Bounds on the spin states of a dimer of σ-, π- and δ-bonded ions with 14 electrons

The cluster has eight orbitals and 14 electrons, with model parameters in eV:
- ions A and B: orbitals σ, π, π′ and δ at ε = 0, with π, π′ and δ raised by 0.5; U = 3, J = 0.7
Each atom has Σ εᵢnᵢ + U Σ nᵢ↑nᵢ↓, plus Kanamori's (U − 5J/2)nᵢnⱼ − 2J Sᵢ·Sⱼ + J(c†ᵢ↑c†ᵢ↓cⱼ↓cⱼ↑ + h.c.) for each pair of its orbitals. The hopping −t Σσ (c†ᵢσ cⱼσ + h.c.) has t = 2 for A(σ)–B(σ); t = 1 for A(π)–B(π) and A(π′)–B(π′); t = 0.25 for A(δ)–B(δ).

E(S) is this finite model's lowest energy with total spin S, measured from 68 eV, the rounded minimum without hopping. Which spin is lowest, and how much of the Hilbert space does a proof need?

Bounds are rounded outwards (lower ones down, upper ones up, after a tiny safety margin that can shift even round values). Unless stated otherwise, differences and percentages come from the printed numbers, and those marked ≤ are rounded up.

Write n(s) for an atom with n electrons and spin s. The atomic multiplets used below are
- A and B: 6(1) at 24.4; 6(0) at 25.3, 25.971 and 28.429; 7(1/2) at 34 and 34.5; 8(0) at 45

Sort the states of spin S into classes by the multiplet on each atom, merging classes that differ by a symmetry of the bond pattern. If a state's parts have lengths xₖ, then ⟨H⟩ ≥ Σ fₖxₖ² − 2Σ τₖₗxₖxₗ, where fₖ is class k's atomic energy and τₖₗ, for l < k, is the norm of the hopping between two classes. So this comparison matrix's lowest eigenvalue bounds E(S) from below. H also conserves the parity of the electron count in each of {A(σ), B(σ)}, {A(π), B(π)}, {A(π′), B(π′)} and {A(δ), B(δ)}, so each parity sector can have its own matrix, and E(S) is at least the least of their bounds. Numerically a lowest state lies in (even, even, even, even) for S = 0 and (odd, even, odd, even) for S = 1. There the matrix has five classes for S = 0 and two classes for S = 1.

class | A B | f | τ to earlier rows, S = 0 | τ to earlier rows, S = 1 | x² at the bound, S = 1 | true weight
1 | 7(1/2) 7(1/2) | 0 | – | no such state | – | –
2 | 7(1/2) 7(1/2) | 0.5 | no such state | – | 0.574 | 0.574
3 | 7(1/2) 7(1/2) | 1 | – | no such state | – | –
4 | 8(0) 6(1) | 1.4 | no such state | 3.00 to 2 | 0.426 | 0.426
5 | 8(0) 6(0) | 2.3 | 2.00 to 1 | no such state | – | –
6 | 8(0) 6(0) | 2.971 | 1.07 to 1, 3.05 to 3 | no such state | – | –
7 | 8(0) 6(0) | 5.429 | 1.26 to 1, 2.59 to 3 | no such state | – | –

With their entries unrounded, the matrices' lowest eigenvalues are at least −2.4449 and −2.0836. Next, keep all states below a cut in f. Alone they give an upper bound. Keeping their coupling to the rest, whose own block is replaced by floors from its comparison matrix, gives a lower bound. For S = 1 the cuts keep 21 and 28 of 28 states. The last row is a verified diagonalization, and the others took 0.07 s in all.

method | E(0) | E(1)
classes by charge alone | ≥ −3.013 | ≥ −2.584
classes by multiplet | ≥ −2.445 | ≥ −2.084
classes by multiplet and parity | ≥ −2.445 | ≥ −2.084
cut at 1 eV | [−2.445, 0.001] | [−2.084, −1.599]
cut at 3 eV | [−1.880, −1.568] | [−2.084, −2.083]
all states | [−1.8795, −1.8794] | [−2.0836, −2.0835]

For S = 1 the multiplet bound in the sector shown is tight to 10⁻⁶ eV before rounding. The ground state is a triplet, and the singlet is 204.0 to 204.2 meV higher. Given its upper bound, the rows down to the cut at 3 eV already exclude the other spin shown. Comparing the bounds by multiplet and parity with each other would wrongly favour S = 0.

With every hopping scaled, the bound by multiplet and parity and a numerical eigenvector give these brackets.

factor | E(0) | E(1) | width/|E(1)|
0.25 | [−0.155, −0.103] | [−0.22269, −0.22268] | ≤0.01%
0.5 | [−0.658, −0.373] | [−0.64659, −0.64658] | ≤0.01%
1.5 | [−4.512, −3.773] | [−3.57245, −3.57244] | ≤0.01%
2 | [−6.644, −5.715] | [−5.06686, −5.06685] | ≤0.01%